Lattice gas on the square bilayer, with V₁, V₁′, V₂ and V₂′

The infinite square bilayer consists of the integer points (x, y, z) with z = 0 or 1, with metric R² = x² + y² + z². Each site has an occupation n = 0 or 1, and H = Σ V nᵢnⱼ, counting each pair once, with couplings labelled by symmetry class.

class | R² | example | pairs per site
1 | 1 | (0,0,0) to (1,0,0), Δz = 0 | 2
1′ | 1 | (0,0,0) to (0,0,1), Δz = ±1 | 1/2
2 | 2 | (0,0,0) to (1,0,1), Δz = ±1 | 2
2′ | 2 | (0,0,0) to (1,1,0), Δz = 0 | 2

Bound the least energy per site E₀ at each density θ from 0 to 1/2, for (V₁, V₁′, V₂, V₂′) = (20, −13, 15, 11), (10, 9, 6, 5) and (12, 7, 5, 7).

With spatial averages θ = ⟨n⟩ and P = ⟨nᵢnⱼ⟩, the energy per site is E = 2V₁P₁ + (1/2)V₁′P₁′ + 2V₂P₂ + 2V₂′P₂′. An inequality that holds in every state of a small cluster can be averaged over all the cluster's symmetry images. That makes it a linear constraint on these moments in any configuration, periodic or not. Below, a, b, c, … are the values on a cluster's sites, in order, and brackets give the classes of their pairs. Coexisting domains of two structures attain the chord between their points (θ, E). Kanamori's method proves a chord to be E₀ by writing E minus the chord as a sum of nonnegative terms.

For (20, −13, 15, 11), E = 40P₁ − (13/2)P₁′ + 30P₂ + 22P₂′. A search of periodic cells suggests these structures, with moments (θ, P₁, P₁′, P₂, P₂′):
I: the empty lattice; (0, 0, 0, 0, 0); E = 0
II: particles only at (0,0,0), (0,0,1), with periods (2,0,0), (0,2,0) (8-site cell); (1/4, 0, 1/4, 0, 0); E = −13/8
III: particles only where x + y ≡ 0 mod 2 (4-site cell); (1/2, 0, 1/2, 0, 1/2); E = 31/4

On the pair a (0,0,0), b (0,0,1) [in class 1′], L₁ = ⟨b(1−a)⟩ = θ − P₁′ ≥ 0.
Chord I–II is exact, as E + (13/2)θ = (13/2)L₁ + 40P₁ + 30P₂ + 22P₂′ ≥ 0.
On the regular tetrahedron a (0,0,0), b (1,1,0), c (1,0,1), d (0,1,1) [ac, ad, bc, bd in class 2; ab, cd in 2′], the integer N = a+b+c+d has ⟨N⟩ = 4θ and ⟨N²⟩ = 4θ + 8P₂ + 4P₂′, so (N−1)(N−2) ≥ 0 gives L₂ = 1 − 4θ + 4P₂ + 2P₂′ ≥ 0.
On the square a (0,0,0), b (1,0,0), c (0,1,0), d (1,1,0) [ab, ac, bd, cd in 1; ad, bc in 2′], N = a+b+c+d has ⟨N⟩ = 4θ and ⟨N²⟩ = 4θ + 8P₁ + 4P₂′, so (N−1)(N−2) ≥ 0 gives L₃ = 1 − 4θ + 4P₁ + 2P₂′ ≥ 0.
Chord II–III is exact, as E − ((75/2)θ − 11) = (13/2)L₁ + (15/2)L₂ + (7/2)L₃ + 26P₁ ≥ 0.

So at chemical potential μ the ground state has θ = 1/4 for −13/2 < μ < 75/2. A linear program at fixed θ also bounds E₀, starting from the range that the one-site moment leaves each term alone (Fréchet's inequalities). The table gives its bound at the θ of II and III as larger clusters are admitted, and the worst gap there, relative to the 109/8 by which III beats a random arrangement with the same θ, which has E = 171/8.

θ | 1/4 | 1/2 | gap
each term alone (Fréchet) | −13/8 | −13/4 | 81%
plus L on ≤ 4 sites | −13/8 | 31/4 | 0

For (10, 9, 6, 5), E = 20P₁ + (9/2)P₁′ + 12P₂ + 10P₂′. The candidates are:
I: θ = 0, E = 0
IV: particles only at (0,0,0), (1,1,1), with periods (2,0,0), (0,2,0) (8-site cell); (1/4, 0, 0, 0, 0); E = 0
III: θ = 1/2, E = 29/4

Chord I–IV is exact, as E = 20P₁ + (9/2)P₁′ + 12P₂ + 10P₂′ ≥ 0.
On the square a (0,0,0), b (1,0,0), c (0,0,1), d (1,0,1) [ab, cd in 1; ac, bd in 1′; ad, bc in 2], N = a+b+c+d has ⟨N⟩ = 4θ and ⟨N²⟩ = 4θ + 4P₁ + 4P₁′ + 4P₂, so (N−1)(N−2) ≥ 0 gives L₄ = 1 − 4θ + 2P₁ + 2P₁′ + 2P₂ ≥ 0.
Chord IV–III is exact, as E − (29θ − 29/4) = (15/8)L₂ + (25/8)L₃ + (9/4)L₄ + 3P₁ ≥ 0.
So θ = 1/4 for 0 < μ < 29. At θ = 1/2 the linear program's bound, with Fréchet's inequalities always kept, drops from 29/4 to 49/8 without L₂, 33/8 without L₃ and 5 without L₄. No other single L matters there.

For (12, 7, 5, 7), E = 24P₁ + (7/2)P₁′ + 10P₂ + 14P₂′. The candidates are:
I: θ = 0, E = 0
IV: θ = 1/4, E = 0
V: particles only where y + z ≡ 0 mod 2 (4-site cell); (1/2, 1/4, 0, 1/4, 0); E = 17/2

Chord I–IV is exact, as E = 24P₁ + (7/2)P₁′ + 10P₂ + 14P₂′ ≥ 0.
Chord IV–V is exact, as E − (34θ − 17/2) = (7/4)L₂ + (21/4)L₃ + (3/2)L₄ + (1/2)P₁′ ≥ 0.
So θ = 1/4 for 0 < μ < 34. At θ = 1/2 the linear program's bound drops from 17/2 to 55/8 without L₂, 27/8 without L₃ and 7 without L₄. No other single L matters there.

The searches whose results were kept took under 0.01 s, with candidate clusters and inequalities already listed.